Hydrogen in a lens-shaped cavity and an electric field

Hard paraboloids keep an electron to r + z < 6 and r − z < 12, with H = −½∇² − 1/r + 0.05z, in atomic units. Enclose E, the lowest level with L_z = 2, in the 3D continuum.

Bounds are rounded outwards (lower ones down, upper ones up), as are the least and greatest ratios before they are added. Gaps come from the printed numbers.

The cavity runs from z = −6 to 3, so the free atom gives E ≥ −1/18 − 0.3.

With ξ = r + z, η = r − z and ψ = (x + iy)² f(ξ)g(η), r(H − ε)ψ/ψ = α(ξ) + β(η) − 1, where
  αf = −ξf″ − 3f′ + (0.0125ξ² − ½εξ)f,
  βg = −ηg″ − 3g′ + (−0.0125η² − ½εη)g.
For positive f and g that vanish at the wall, min α + min β ≥ 1 proves E ≥ ε, and max α + max β ≤ 1 proves E ≤ ε, since (H − ε)ψ/ψ then has one sign (Barta). Put ξ = 6t in f and η = 12t in g, with derivatives in t from now on. When a quotient's numerator and denominator are expanded in t^j(1 − t)^(n − j), it is a weighted mean of the ratios of their coefficients.

At ε = 0.05:
  αf = −(1/6)t f″ − 0.5f′ − (0.15t − 0.45t²)f, and a finite α needs f″(1) = −3f′(1),
  f = (1 − t)(25 − 32t + 16t² − 3t³) = 25 − 57t + 48t² − 19t³ + 3t⁴,
  α = (28.5 − 39.25t + 28.05t² − 16.8t³ + 7.65t⁴ − 1.35t⁵)/(25 − 32t + 16t² − 3t³),
  with ratios 28.5/25 ≈ 1.140, 103.25/93 ≈ 1.110, 156.05/138 ≈ 1.131, 116.85/103 ≈ 1.134, 43.7/39 ≈ 1.121, 6.8/6 ≈ 1.133.
  6βg = −0.5t g″ − 1.5g′ − (1.8t + 10.8t²)g, and a finite β needs g″(1) = −3g′(1),
  g = (1 − t)(3 + 3t + 2t² + t³ − 9t⁴ + 4t⁵) = 3 − t² − t³ − 10t⁴ + 13t⁵ − 4t⁶,
  β = (−1.4t − 26.3t² + 95.5t³ − 119.4t⁴ + 5.4t⁵ + 90t⁶ − 43.2t⁷)/[6(3 + 3t + 2t² + t³ − 9t⁴ + 4t⁵)],
  with ratios 0/18 ≈ 0.000, −1.4/144 ≈ −0.010, −34.7/498 ≈ −0.070, −57/966 ≈ −0.059, −28.4/1080 ≈ −0.026, −63.8/666 ≈ −0.096, −15.3/204 ≈ −0.075, 0.6/24 ≈ 0.025.
Since 1.11 − 0.10 > 1, E ≥ 0.05.

At ε = 0.08:
  αf = −(1/6)t f″ − 0.5f′ − (0.24t − 0.45t²)f,
  f = (1 − t)(24 − 29t + 13t² − 2t³) = 24 − 53t + 42t² − 15t³ + 2t⁴,
  α = (26.5 − 35.26t + 25.76t² − 16.17t³ + 6.33t⁴ − 0.9t⁵)/(24 − 29t + 13t² − 2t³),
  with ratios 26.5/24 ≈ 1.1042, 97.24/91 ≈ 1.0686, 149.72/137 ≈ 1.0928, 114.55/103 ≈ 1.1121, 42.73/39 ≈ 1.0956, 6.26/6 ≈ 1.0433.
  12βg = −t g″ − 3g′ − (5.76t + 21.6t²)g,
  g = (1 − t)(5 + 8t + 3t² − t³ − 8t⁴ − 3t⁵ + 4t⁶) = 5 + 3t − 5t² − 4t³ − 7t⁴ + 5t⁵ + 7t⁶ − 4t⁷,
  β = (−9 + 2.2t − 63.08t² + 68.92t³ + 24.96t⁴ − 184.32t⁵ + 190.08t⁶ + 41.76t⁷ − 86.4t⁸)/[12(5 + 8t + 3t² − t³ − 8t⁴ − 3t⁵ + 4t⁶)],
  with ratios −9/60 ≈ −0.1500, −69.8/576 ≈ −0.1212, −299.68/2388 ≈ −0.1255, −767.36/5580 ≈ −0.1375, −1129.64/7944 ≈ −0.1422, −1083.88/6900 ≈ −0.1571, −675.92/3480 ≈ −0.1942, −121.68/912 ≈ −0.1334, −14.88/96 ≈ −0.1550.
Since 1.113 − 0.121 < 1, E ≤ 0.08.

Polynomials fitted to flatten α and β do better, and are checked exactly. Numerical solutions guide the fits and each ε. The ranges are taken at ε ≈ E, and gaps are relative to the rise 0.122 above the free level. Degree 2 gave no enclosure.
degree | range of α | range of β | lower | upper | relative gap | seconds
3 | 0.14 | 0.42 | −0.02 | 0.12 | 1.1 | 0.2
4 | 0.016 | 0.23 | 0.041 | 0.104 | 0.52 | 0.2
6 | 6.1e-4 | 0.0079 | 0.0655 | 0.0675 | 0.016 | 0.1
8 | 6.2e-6 | 7.4e-4 | 0.06642 | 0.06660 | 0.0015 | 0.2
11 | 2.7e-9 | 2.8e-6 | 0.06651558 | 0.06651624 | 5.4e-6 | 0.2
15 | 5.8e-14 | 5.5e-10 | 0.06651591369 | 0.06651591382 | 1.1e-9 | 0.3
α and β approach the separation constants 1.107 and −0.107 (uncertified).

Varying the limit on r + z:
limit on r + z | lower | upper
4.2 | 0.174372 | 0.174373
5.4 | 0.092664 | 0.092665
6 | 0.066515 | 0.066516
8.4 | 0.011068 | 0.011069